Is the CCSD density matrix that of any state? Phosphirane (C₂H₅P) with P–H5 at 2.9 Å, (10e, 10o)

The model geometry is Cs, with these bond lengths in Å: C1–C2 1.49; each C–P 1.86; C1–H1, C2–H4 1.09; C1–H2, C2–H3 1.09; P–H5 1.43. Angles: H1–C1–C2 118°, H2–C1–C2 118°, H5–P–C1 95°. Dihedrals: P–C1–C2–H3 −107°, H1–C1–C2–P −110°, H5–P–C1–C2 about −92°. From there P–H5 is set to 2.9 Å, the pieces moving rigidly. H is the Coulomb Hamiltonian of 10 electrons in the 10 natural orbitals of a ¹A′ CASSCF/cc-pVDZ solution, with 11 inner orbitals (8 a′, 3 a″) kept full. This finite model is defined by its integrals in double precision, and its lower bounds say nothing about the continuum.

Orbitals (Cs labels; main atomic weights):
1 (a′): σ(C1–H1, C2–H4); C 2p 48%, H1/H4 1s 39%
2 (a″): σ(C1–H1, C2–H4); H1/H4 1s 45%, C 2p 38%
3 (a′): σ(C–P); C 2p 54%, P 3p 41%
4 (a″): σ(C–P); P 3p 53%, C 2p 40%
5 (a′): σ(P–H5); H5 1s 51%, P 3p 46%
6 (a′): σ*(P–H5); P 3p 50%, H5 1s 48%
7 (a″): σ*(C–P); P 3p 44%, C 2p 44%
8 (a′): σ*(C–P); P 3p 43%, C 2p 22%
9 (a′): σ*(C1–H1, C2–H4); H1/H4 1s 53%, C 2p 29%
10 (a″): σ*(C1–H1, C2–H4); H1/H4 1s 52%, C 2p 34%

The determinant Φ with occupations |2222200000⟩ lies at −419.1659 hartree. E is H's lowest singlet eigenvalue, in millihartree (mEh) from there, and −E will be called the correlation energy. Which positivity conditions do the CCSD moments break, and does that take the CCSD energy below E?

Energy bounds are rounded outwards (lower ones down, upper ones up), and the Hartree–Fock, MP2, CCSD and CCSD(T) energies towards E. The bounds' gaps, and the percentages that follow, come from the printed numbers.

⟨H⟩ is linear in the one- and two-electron density matrices (the moments), so its minimum under conditions that every state obeys is a lower bound, here certified in interval arithmetic. The minimizing moments are called the optimum. With annihilators a, occupations n = a†a and their total N, ⟨B†B⟩ ≥ 0 for any linear combination B of monomials aa (D), a†a† (Q) or a†a (G). For aaa (T1) or a†aa (T2), the three-electron terms cancel in ⟨B†B + BB†⟩ ≥ 0. The moments are spin-invariant, and obey the sum rules ⟨X(N − 10)⟩ = ⟨XS_z⟩ = 0 for X = 1 or a†a.

Full CI (9,772 ¹A′ functions) gives a state Ψ with the leading weights |2222200000⟩ 0.707, |2222020000⟩ 0.238, |2211201100⟩ 0.0085, |2220202000⟩ 0.0071, |1122200011⟩ 0.0049, |2211021100⟩ 0.0029. Ψ proves E ≤ −173.243 and is numerically exact, so a lower bound's gap to that is its own slack. MP2, CCSD (iterated from the CISD amplitudes) and CCSD(T) are floating-point values for the same H, on the restricted Hartree–Fock solution that Φ relaxes to. Its HOMO–LUMO gap is 0.28 hartree. In mEh from Φ, it lies at −1.851, MP2 at −105.898, CCSD at −172.437 and CCSD(T) at −173.203.

The CCSD moments are symmetrized matrix elements between its left (Λ) and right states. They obey the sum rules and give its energy, but since the two states differ, squares need not be positive. Like the optima, they are uncertified. In this selection, n with no arrow counts both spins, and S is an orbital's spin.
rounded mean of | Ψ | CCSD | DQG+T1+T2 | DQG
n₁ | 1.981 | 1.982 | 1.981 | 1.980
n₂ | 1.980 | 1.980 | 1.980 | 1.977
n₃ | 1.969 | 1.970 | 1.969 | 1.966
n₄ | 1.960 | 1.960 | 1.959 | 1.946
n₅ | 1.495 | 1.497 | 1.495 | 1.495
n₆ | 0.505 | 0.503 | 0.505 | 0.510
n₇ | 0.046 | 0.045 | 0.047 | 0.052
n₈ | 0.025 | 0.025 | 0.026 | 0.031
n₉ | 0.019 | 0.019 | 0.019 | 0.022
n₁₀ | 0.019 | 0.018 | 0.019 | 0.020
a†₆↑a†₆↓a₅↓a₅↑ | −0.432 | −0.432 | −0.432 | −0.431
a†₇↑a†₇↓a₄↓a₄↑ | −0.098 | −0.097 | −0.098 | −0.115
a†₇↑a†₇↓a₃↓a₃↑ | −0.060 | −0.059 | −0.060 | −0.073
S₃·S₄ | −0.008 | −0.008 | −0.008 | −0.004
S₇·S₈ | −0.008 | −0.008 | −0.008 | −0.006

An eigenvalue is the least value of a condition's mean square over B with coefficients of norm 1. For the CCSD moments:
condition | eigenvalue | its operator B
D | −0.00021 | 0.64 a₆↓a₆↑ − 0.48 a₇↓a₇↑ − 0.38 a₈↓a₈↑ + 0.37 a₅↓a₅↑ + 0.11 a₉↓a₈↑ + …
Q | −0.00024 | 0.60 a†₅↑a†₅↓ − 0.37 a†₄↑a†₄↓ + 0.36 a†₁↑a†₅↓ − 0.36 a†₁↓a†₅↑ + 0.35 a†₆↑a†₆↓ + …
G | −0.00090 | 0.68 a†₄↑a₇↓ + 0.53 a†₅↑a₆↓ − 0.39 a†₃↑a₈↓ − 0.28 a†₆↑a₅↓ + …
T1 | above −10⁻⁵ | –
T2 | −0.0057 | 0.55 a†₅↓a₆↓a₆↑ − 0.47 n₆↑a₅↑ − 0.46 n₆↓a₅↑ + 0.34 n₅↓a₅↑ − 0.15 n₇↓a₅↑ + …

CCSD violates D, for example on orbitals 4 [σ(C–P)], 5 [σ(P–H5)], 6 [σ*(P–H5)] and 7 [σ*(C–P)]. Take B₁ = a₅↓a₄↑, B₂ = a₅↑a₄↓ and B₃ = a₇↓a₆↑.
rounded mean of | Ψ | CCSD
B₁†B₁ = n₄↑n₅↓ | 0.73330 | 0.72976
B₂†B₂ = n₄↓n₅↑ | 0.73330 | 0.72976
B₃†B₃ = n₆↑n₇↓ | 0.00667 | 0.00111
B₁†B₂ = a†₄↑a†₅↓a₅↑a₄↓ | −0.00094 | −0.00103
B₁†B₃ = a†₄↑a†₅↓a₇↓a₆↑ | 0.02291 | 0.02445
B₂†B₃ = a†₄↓a†₅↑a₇↓a₆↑ | −0.01727 | −0.01637
For B = 2B₁ − B₂ − 51B₃, the last column gives ⟨B†B⟩ = 4×0.72976 + 0.72976 + 2601×0.00111 + 4×0.00103 − 204×0.02445 − 102×0.01637 = −0.11751, against 14.58375 in Ψ.

CCSD violates Q, for example on orbitals 4 [σ(C–P)], 5 [σ(P–H5)], 6 [σ*(P–H5)] and 7 [σ*(C–P)]. Take B₁ = a†₆↑a†₇↓, B₂ = a†₆↓a†₇↑ and B₃ = a†₄↑a†₅↓.
rounded mean of | Ψ | CCSD
B₁†B₁ = (1−n₆↑)(1−n₇↓) = 1 − n₆↑ − n₇↓ + n₆↑n₇↓ | 0.73107 | 0.72691
B₂†B₂ = (1−n₆↓)(1−n₇↑) = 1 − n₆↓ − n₇↑ + n₆↓n₇↑ | 0.73107 | 0.72691
B₃†B₃ = (1−n₄↑)(1−n₅↓) = 1 − n₄↑ − n₅↓ + n₄↑n₅↓ | 0.00590 | 0.00109
B₁†B₂ = a₇↓a₆↑a†₆↓a†₇↑ = a†₆↓a†₇↑a₇↓a₆↑ | −0.00094 | −0.00102
B₁†B₃ = a₇↓a₆↑a†₄↑a†₅↓ = a†₄↑a†₅↓a₇↓a₆↑ | 0.02291 | 0.02445
B₂†B₃ = a₇↑a₆↓a†₄↑a†₅↓ = a†₄↑a†₅↓a₇↑a₆↓ | −0.01727 | −0.01637
For B = 2B₁ − B₂ − 50B₃, the last column gives ⟨B†B⟩ = 4×0.72691 + 0.72691 + 2500×0.00109 + 4×0.00102 − 200×0.02445 − 100×0.01637 = −0.16337, against 12.10011 in Ψ.

CCSD violates G, for example on orbitals 4 [σ(C–P)], 5 [σ(P–H5)], 6 [σ*(P–H5)] and 7 [σ*(C–P)]. Take B₁ = a†₆↑a₄↑, B₂ = a†₆↓a₄↓ and B₃ = a†₅↑a₇↑.
rounded mean of | Ψ | CCSD
B₁†B₁ = n₄↑(1−n₆↑) = n₄↑ − n₄↑n₆↑ | 0.73294 | 0.72945
B₂†B₂ = n₄↓(1−n₆↓) = n₄↓ − n₄↓n₆↓ | 0.73294 | 0.72945
B₃†B₃ = (1−n₅↑)n₇↑ = n₇↑ − n₅↑n₇↑ | 0.00632 | 0.00081
B₁†B₂ = a†₄↑a₆↑a†₆↓a₄↓ = −a†₄↑a†₆↓a₆↑a₄↓ | 0.00032 | 0.00048
B₁†B₃ = a†₄↑a₆↑a†₅↑a₇↑ = a†₄↑a†₅↑a₇↑a₆↑ | 0.00564 | 0.00808
B₂†B₃ = a†₄↓a₆↓a†₅↑a₇↑ = a†₄↓a†₅↑a₇↑a₆↓ | 0.02291 | 0.02445
For B = B₁ + 2B₂ − 56B₃, the last column gives ⟨B†B⟩ = 0.72945 + 4×0.72945 + 3136×0.00081 + 4×0.00048 − 112×0.00808 − 224×0.02445 = −0.19243, against 17.72198 in Ψ.

CCSD violates T2, for example on orbitals 5 [σ(P–H5)], 6 [σ*(P–H5)] and 7 [σ*(C–P)]. Take B₁ = a†₅↓a₆↓a₆↑, B₂ = n₅↓a₅↑, B₃ = n₆↓a₅↑ and B₄ = n₇↓a₅↑, with {B₁†, B₄} = 0 (braces are anticommutators).
rounded mean of | Ψ | CCSD
{B₁†, B₁} = (1−n₅↓)n₆↑n₆↓ + n₅↓(1−n₆↑)(1−n₆↓) = n₅↓ − n₅↓n₆↑ − n₅↓n₆↓ + n₆↑n₆↓ | 0.9964 | 0.9962
{B₂†, B₂} = n₅↑n₅↓ + (1−n₅↑)n₅↓ | 0.7475 | 0.7485
{B₃†, B₃} = n₅↑n₆↓ + (1−n₅↑)n₆↓ | 0.2526 | 0.2515
{B₄†, B₄} = n₅↑n₇↓ + (1−n₅↑)n₇↓ | 0.0230 | 0.0227
{B₁†, B₂} = a†₆↑a†₆↓a₅↓a†₅↓a₅↓a₅↑ = a†₆↑a†₆↓a₅↓a₅↑ | −0.4322 | −0.4318
{B₁†, B₃} = a†₆↓a₆↓a₅↑a†₆↑a†₆↓a₅↓ = −a†₆↑a†₆↓a₅↓a₅↑ | 0.4322 | 0.4318
{B₂†, B₃} = n₅↑n₅↓n₆↓ + (1−n₅↑)n₅↓n₆↓ = n₅↓n₆↓ | 0.0011 | 0.0012
{B₂†, B₄} = n₅↑n₅↓n₇↓ + (1−n₅↑)n₅↓n₇↓ = n₅↓n₇↓ | 0.0167 | 0.0219
{B₃†, B₄} = n₅↑n₆↓n₇↓ + (1−n₅↑)n₆↓n₇↓ = n₆↓n₇↓ | 0.0057 | 0.0001
For B = 7B₁ + 4B₂ − 12B₃ − 4B₄, the last column gives ⟨B†B + BB†⟩ = 49×0.9962 + 16×0.7485 + 144×0.2515 + 16×0.0227 − 56×0.4318 − 168×0.4318 − 96×0.0012 − 32×0.0219 + 96×0.0001 = −0.1606, against 0.6204 in Ψ.

The lower bounds L are:
conditions | L | gap over −E | seconds
DQ | −1139.062 | 557% | 1.1
DQG | −182.768 | 5.5% | 1.6
DQG+T1 | −175.877 | 1.5% | 3.6
DQG+T1+T2 | −173.517 | 0.16% | 48
Each comes with an identity ⟨H⟩ − L = a sum of squares, which holds for any moments that obey the sum rules. Split by condition, the certificates found give, in mEh:
certificate | moments | D | Q | G | T1 | T2 | rounding | ⟨H⟩ − L
DQ | Ψ | 493.885 | 471.933 | – | – | – | 0.001 | 965.819
DQ | CCSD | 494.859 | 471.766 | – | – | – | 0.000 | 966.625
DQG | Ψ | 1.341 | 0.947 | 7.235 | – | – | 0.002 | 9.525
DQG | CCSD | 1.280 | 0.981 | 8.070 | – | – | 0.000 | 10.331
DQG+T1 | Ψ | 0.044 | 0.092 | 1.223 | 1.275 | – | 0.000 | 2.634
DQG+T1 | CCSD | 0.064 | 0.061 | 1.980 | 1.336 | – | −0.001 | 3.440
DQG+T1+T2 | Ψ | 0.002 | 0.005 | 0.110 | 0.008 | 0.147 | 0.002 | 0.274
DQG+T1+T2 | CCSD | 0.005 | 0.017 | 0.326 | 0.011 | 0.721 | 0.000 | 1.080

CCSD is at least 0.806 mEh above E (about 0.47% of −E), although no state has its moments. CCSD(T) is at least 0.040 mEh above E (about 0.023% of −E). MP2 is at least 67.345 mEh above E (about 39% of −E).